Forces and potentials from energy bounds for ¹Σg⁺, ³Σu⁺ and ¹Σu⁺ in Li₂H₂⁶⁺ (line, R = 1.25 bohr)

Two electrons move in the continuum around fixed nuclei: H(1), Li(1), Li(2) and H(2) lie on a line in that order, with spacing R, where R = 1.25. In atomic units Ĥ = h₁ + h₂ + 1/r₁₂, with h = −∇²/2 − 1/r_H(1) − 3/r_Li(1) − 3/r_Li(2) − 1/r_H(2). Energies omit the nuclear repulsion, 2·3/1.25 + 9/1.25 + 2·3/2.5 + 1/3.75 ≈ 14.667. The point group is D∞h, of whose rotations about the z axis only multiples of 45° are used to sort the states. In each of the sectors ¹Σg⁺ (totally symmetric), ³Σu⁺ (transforming like z) and ¹Σu⁺, the levels are E₀ ≤ E₁ ≤ …, with each multiplet counted once. What does an enclosure of E₀ prove about the exact state?

Bounds are rounded outwards (lower ones and ρ down, upper ones up), and the factor 2λ + 2c − s is rounded up. Relative widths come from the printed numbers.

Certified lower bounds on the levels of h include −8.536 (1σg), −7.520 (1σu), −4.132 (2σg) and −3.709 (2σu). Their sums bound the levels of Ĥ, as the repulsion is positive. Bazley's projection, 1/r₁₂ ≥ (Q r₁₂ Q)⁻¹ with Q spanned by the pairs of 37 orbitals, restores part of it:

sector | some low configurations without repulsion | Bazley's E₀ ≥ | Bazley's E₁ ≥
¹Σg⁺ | (1σg)² −17.072, (1σu)² −15.040, 1σg 2σg −12.668 | −15.897 | −13.770
³Σu⁺ | 1σg 1σu −16.056, 1σg 2σu −12.245, 1σu 2σg −11.652 | −15.274 | −11.679
¹Σu⁺ | 1σg 1σu −16.056, 1σg 2σu −12.245, 1σu 2σg −11.652 | −14.433 | −11.645

A normalized ψ of K correlated Gaussians has λ = ⟨Ĥ⟩ and r = (Ĥ − λ)ψ. Even with half its kinetic energy, h is certified to stay above −14.3. So with T the electrons' kinetic energy and any s > 0, Ĥ + c ≥ (T + s)/2 for c = 28.6 + s/2. Given ρ ≤ E₁ and μ ≥ ⟨r|(Ĥ + c)⁻¹|r⟩, the weighted Temple inequality bounds λ − E₀ by ε = μ(ρ + c)/(ρ − λ). Where Bazley's bound on E₀ is closer, ε is the distance to that. The part χ of ψ orthogonal to the exact state lies above ρ and has ⟨χ|Ĥ − E₀|χ⟩ ≤ ε, so ‖χ‖² ≤ b = ε/(ρ − λ) and ⟨χ|T|χ⟩ ≤ τ = 2ε + (2λ + 2c − s)b. By hydrogen's inequality ⟨χ|1/r|χ⟩ ≤ ‖χ‖‖∇χ‖, its 1/r₁₂ is at most √(bτ), and its Σ1/r over both electrons twice that. For an operator A ≥ 0, √⟨A⟩ obeys the triangle inequality, so the exact mean lies between the two values (√⟨ψ|A|ψ⟩ ± √⟨χ|A|χ⟩)², once the larger is divided by 1 − b. Each step is rounded outwards, with μ covering the rounding of λ, and each ± has one more unit in its last digit for the rounding of the root before it.

¹Σg⁺ has ρ = −13.77, s = 5 and c = 31.1. Some smaller bases give:

K | λ | μ | ε | b | τ | √(T in ψ) ± √τ | exact T
32 | −15.8398 | 0.00140 | 0.0118 | 0.00571 | 0.170 | 2.812 ± 0.414 | [5.7, 10.5]
64 | −15.84037 | 0.000152 | 0.00128 | 0.000619 | 0.0184 | 2.812 ± 0.137 | [7.1, 8.8]
128 | −15.8404318 | 9.44×10⁻⁶ | 0.0000791 | 3.83×10⁻⁵ | 0.00114 | 2.8118 ± 0.0339 | [7.71, 8.10]

At K = 256 (110 s), λ = −15.84043480 and μ = 1.03×10⁻⁶. Rounding up, ε = 0.00000863, b = 0.00000863/2.07043480 = 4.17×10⁻⁶, τ = 2·0.00000863 + 25.52·4.17×10⁻⁶ = 0.000124 and √(bτ) = 2.28×10⁻⁵.

A | mean in ψ | its root ± √(bound in χ) | exact mean | relative width
T | 7.90635 | 2.8118 ± 0.0113 | [7.84, 7.97] | 1.6%
1/r₁₂ | 1.078503 | 1.03851 ± 0.00479 | [1.068, 1.089] | 1.9%
Σ1/r_H(1) | 1.171452 | 1.08234 ± 0.00677 | [1.156, 1.187] | 2.6%
Σ1/r_Li(1) | 3.747064 | 1.93573 ± 0.00677 | [3.720, 3.774] | 1.4%

³Σu⁺ has ρ = −11.679, s = 5 and c = 31.1. Some smaller bases give:

K | λ | μ | ε | b | τ | √(T in ψ) ± √τ | exact T
32 | −15.25835 | 0.000647 | 0.00352 | 0.000984 | 0.0334 | 3.109 ± 0.184 | [8.5, 10.9]
64 | −15.258590 | 5.64×10⁻⁵ | 0.000306 | 8.55×10⁻⁵ | 0.00290 | 3.1085 ± 0.0540 | [9.32, 10.01]
128 | −15.2586096 | 4.81×10⁻⁶ | 0.0000261 | 7.30×10⁻⁶ | 0.000248 | 3.1085 ± 0.0159 | [9.56, 9.77]

At K = 256 (110 s), λ = −15.25861105 and μ = 7.67×10⁻⁷. Rounding up, ε = 0.00000417, b = 0.00000417/3.57961105 = 1.17×10⁻⁶, τ = 2·0.00000417 + 26.69·1.17×10⁻⁶ = 3.96×10⁻⁵ and √(bτ) = 6.81×10⁻⁶.

A | mean in ψ | its root ± √(bound in χ) | exact mean | relative width
T | 9.662609 | 3.10847 ± 0.00631 | [9.623, 9.702] | 0.82%
1/r₁₂ | 0.780304 | 0.88335 ± 0.00262 | [0.7756, 0.7850] | 1.2%
Σ1/r_H(1) | 1.207769 | 1.09899 ± 0.00371 | [1.199, 1.216] | 1.4%
Σ1/r_Li(1) | 3.880998 | 1.97002 ± 0.00371 | [3.866, 3.896] | 0.77%

¹Σu⁺ has ρ = −11.645, s = 5 and c = 31.1. Some smaller bases give:

K | λ | μ | ε | b | τ | √(T in ψ) ± √τ | exact T
32 | −14.2586 | 0.00156 | 0.0117 | 0.00448 | 0.152 | 2.876 ± 0.391 | [6.1, 10.8]
64 | −14.25920 | 0.000161 | 0.00120 | 0.000460 | 0.0156 | 2.876 ± 0.126 | [7.5, 9.1]
128 | −14.2592600 | 1.26×10⁻⁵ | 0.0000938 | 3.59×10⁻⁵ | 0.00122 | 2.8763 ± 0.0351 | [8.07, 8.48]

At K = 256 (110 s), λ = −14.2592640 and μ = 1.80×10⁻⁶. Rounding up, ε = 0.0000134, b = 0.0000134/2.6142640 = 5.13×10⁻⁶, τ = 2·0.0000134 + 28.69·5.13×10⁻⁶ = 0.000174 and √(bτ) = 2.99×10⁻⁵.

A | mean in ψ | its root ± √(bound in χ) | exact mean | relative width
T | 8.27288 | 2.8763 ± 0.0133 | [8.19, 8.35] | 1.9%
1/r₁₂ | 1.651530 | 1.28512 ± 0.00548 | [1.637, 1.666] | 1.8%
Σ1/r_H(1) | 1.206987 | 1.09863 ± 0.00775 | [1.190, 1.225] | 2.9%
Σ1/r_Li(1) | 3.628283 | 1.90481 ± 0.00775 | [3.598, 3.658] | 1.7%

The total energy E is E₀ ∈ [λ − ε, λ] plus the centres' own [14.6666, 14.6667]. The virial theorem gives the force on a uniform stretch, −R dE/dR = E + ⟨T⟩:

state | E | E + ⟨T⟩ | dE/dR | the frame tends to
¹Σg⁺ | [−1.1739, −1.1737] | [6.6661, 6.7963] | [−5.44, −5.33] | expand
³Σu⁺ | [−0.5921, −0.5919] | [9.0309, 9.1101] | [−7.289, −7.224] | expand
¹Σu⁺ | [0.4073, 0.4075] | [8.5973, 8.7575] | [−7.01, −6.87] | expand

The exact means are ordered (with overlapping ones in braces) as follows.
T: ¹Σg⁺ < ¹Σu⁺ < ³Σu⁺
1/r₁₂: ³Σu⁺ < ¹Σg⁺ < ¹Σu⁺
Σ1/r_H(1): ¹Σg⁺ < {¹Σu⁺, ³Σu⁺}
Σ1/r_Li(1): ¹Σu⁺ < ¹Σg⁺ < ³Σu⁺